Eight quantum particles joined as a tree with four leaves: bounds from springs

Eight distinguishable particles of mass 1 move in the three-dimensional continuum at zero total momentum. They are bonded along 12, 13, 14, 25, 27, 56, 78, and H = Σpᵢ²/2mᵢ + Σ_bonds v(r), with ħ = 1. Bound the ground-state energy E for v = −1/r and v = r^(3/2).

Bounds are rounded outwards (lower ones down, upper ones up), and the constants in their formulas in the safe direction. Percentages come from the printed numbers.

If the kinetic energy is at least Σap², with each p conjugate to its bond, then E is at least the sum of the lowest levels e(a) of ap² + v. The naive split divides each particle's 1/2m equally among its bonds. Any springs kr²/2 on the bonds give a split that wastes nothing: if their ground state has ⟨r²⟩ = (3/2)D on a bond, then a = kD²/2 and p = Σₗ⟨rₗ·r⟩pₗ/⟨r²⟩ (optimized Hall–Post). In the tables D, a and e are rounded down in turn, and sums count each bond of a row. For k = 1 the normal modes' z = ω² solve (z − 1)(z² − 3z + 1)(z⁴ − 10z³ + 32z² − 35z + 8) = 0, and are 0.306, 0.382, 1, 1.67, 2.62, 3.33, 4.69, so Σω = ΣD ≈ 9.073.
bonds | naive a | D | a
12 | 1/6 + 1/6 = 1/3 | 1.206438 | 0.727746
13, 14 | 1/6 + 1/2 = 2/3 | 1.326324 | 0.879567
25, 27 | 1/6 + 1/4 = 5/12 | 1.252300 | 0.784127
56, 78 | 1/4 + 1/2 = 3/4 | 1.354789 | 0.917726

For v = −1/r, scaling gives e(a) = −0.25/a. The best springs obey k ∝ 1/D^(3/2), solved by iteration (0.06 s) and rounded.
bond | naive e | e at k = 1 | tuned k | D | a | e
12 | −0.7500 | −0.3436 | 1 | 1.2328 | 0.7598 | −0.3291
13 (×2) | −0.3750 | −0.2843 | 0.68 | 1.5959 | 0.8659 | −0.2888
25 (×2) | −0.6000 | −0.3189 | 0.87 | 1.3520 | 0.7951 | −0.3145
56 (×2) | −0.3334 | −0.2725 | 0.6 | 1.7308 | 0.8987 | −0.2782
Summing over bonds gives E ≥ −3.3668 (naive), −2.0950 (k = 1) and −2.0921 (tuned k). Parabolas α + 0.025 kr²/2 that touch v lie above it, so envelope theory gives Σα + (3/2)Σω ≤ −2.7872 + 11.7494 × √0.025, and E ≤ −0.9294. A Gaussian with variances sD has ⟨H⟩ ≤ 2.9374/s − 4.5670/√s, so E ≤ −1.7751 at s = 1.65. Write it as exp(−ρ²/4s). Any function of this hyperradius ρ sees at most −0.55951∇² − 20.170/ρ in 21 dimensions, the operator that reproduces those terms, so E ≤ −1.8177. On a tree, a product of two-body ground states has no cross terms, so E ≤ 7 e(1) ≤ −1.7500.
Thus −2.0921 ≤ E ≤ −1.8177. Relative to the best upper bound, the three splits fall short by 85%, 15% and 15%, and the envelope misses by 49%. Tuning the springs closes 1% of the gap left at k = 1.

For v = r^(3/2), scaling gives e(a) ≥ 2.70809 a^(3/7). The best springs obey k ∝ 1/D^(1/4), solved by iteration (0.06 s) and rounded.
bond | naive e | e at k = 1 | tuned k | D | a | e
12 | 1.691 | 2.363260 | 1 | 1.208491 | 0.730225 | 2.366707
13 (×2) | 2.276 | 2.563175 | 0.97 | 1.345906 | 0.878559 | 2.561916
25 (×2) | 1.860 | 2.440057 | 0.99 | 1.259063 | 0.784693 | 2.440812
56 (×2) | 2.393 | 2.610255 | 0.97 | 1.374841 | 0.916741 | 2.609054
Summing over bonds gives E ≥ 14.749 (naive), 17.590234 (k = 1) and 17.590271 (tuned k). Parabolas α + 1.34 kr²/2 that touch v lie above it, so envelope theory gives Σα + (3/2)Σω ≤ 2.611 + 13.470 × √1.34, and E ≤ 18.204. A Gaussian with variances sD has ⟨H⟩ ≤ 3.36739/s + 18.4227 s^(3/4), so E ≤ 17.605 at s = 0.446. Functions of its hyperradius see at most −0.641408∇² + 1.89468 ρ^(3/2) in 21 dimensions, so E ≤ 17.602. On a tree, a product of two-body ground states has no cross terms, so E ≤ 7 e(1) ≤ 18.957, as e(1) ≤ 2.7081.
Thus 17.590271 ≤ E ≤ 17.602. Relative to the best upper bound, the three splits fall short by 16%, 0.067% and 0.067%, and the envelope misses by 3.4%. Tuning the springs closes under 1% of the gap left at k = 1.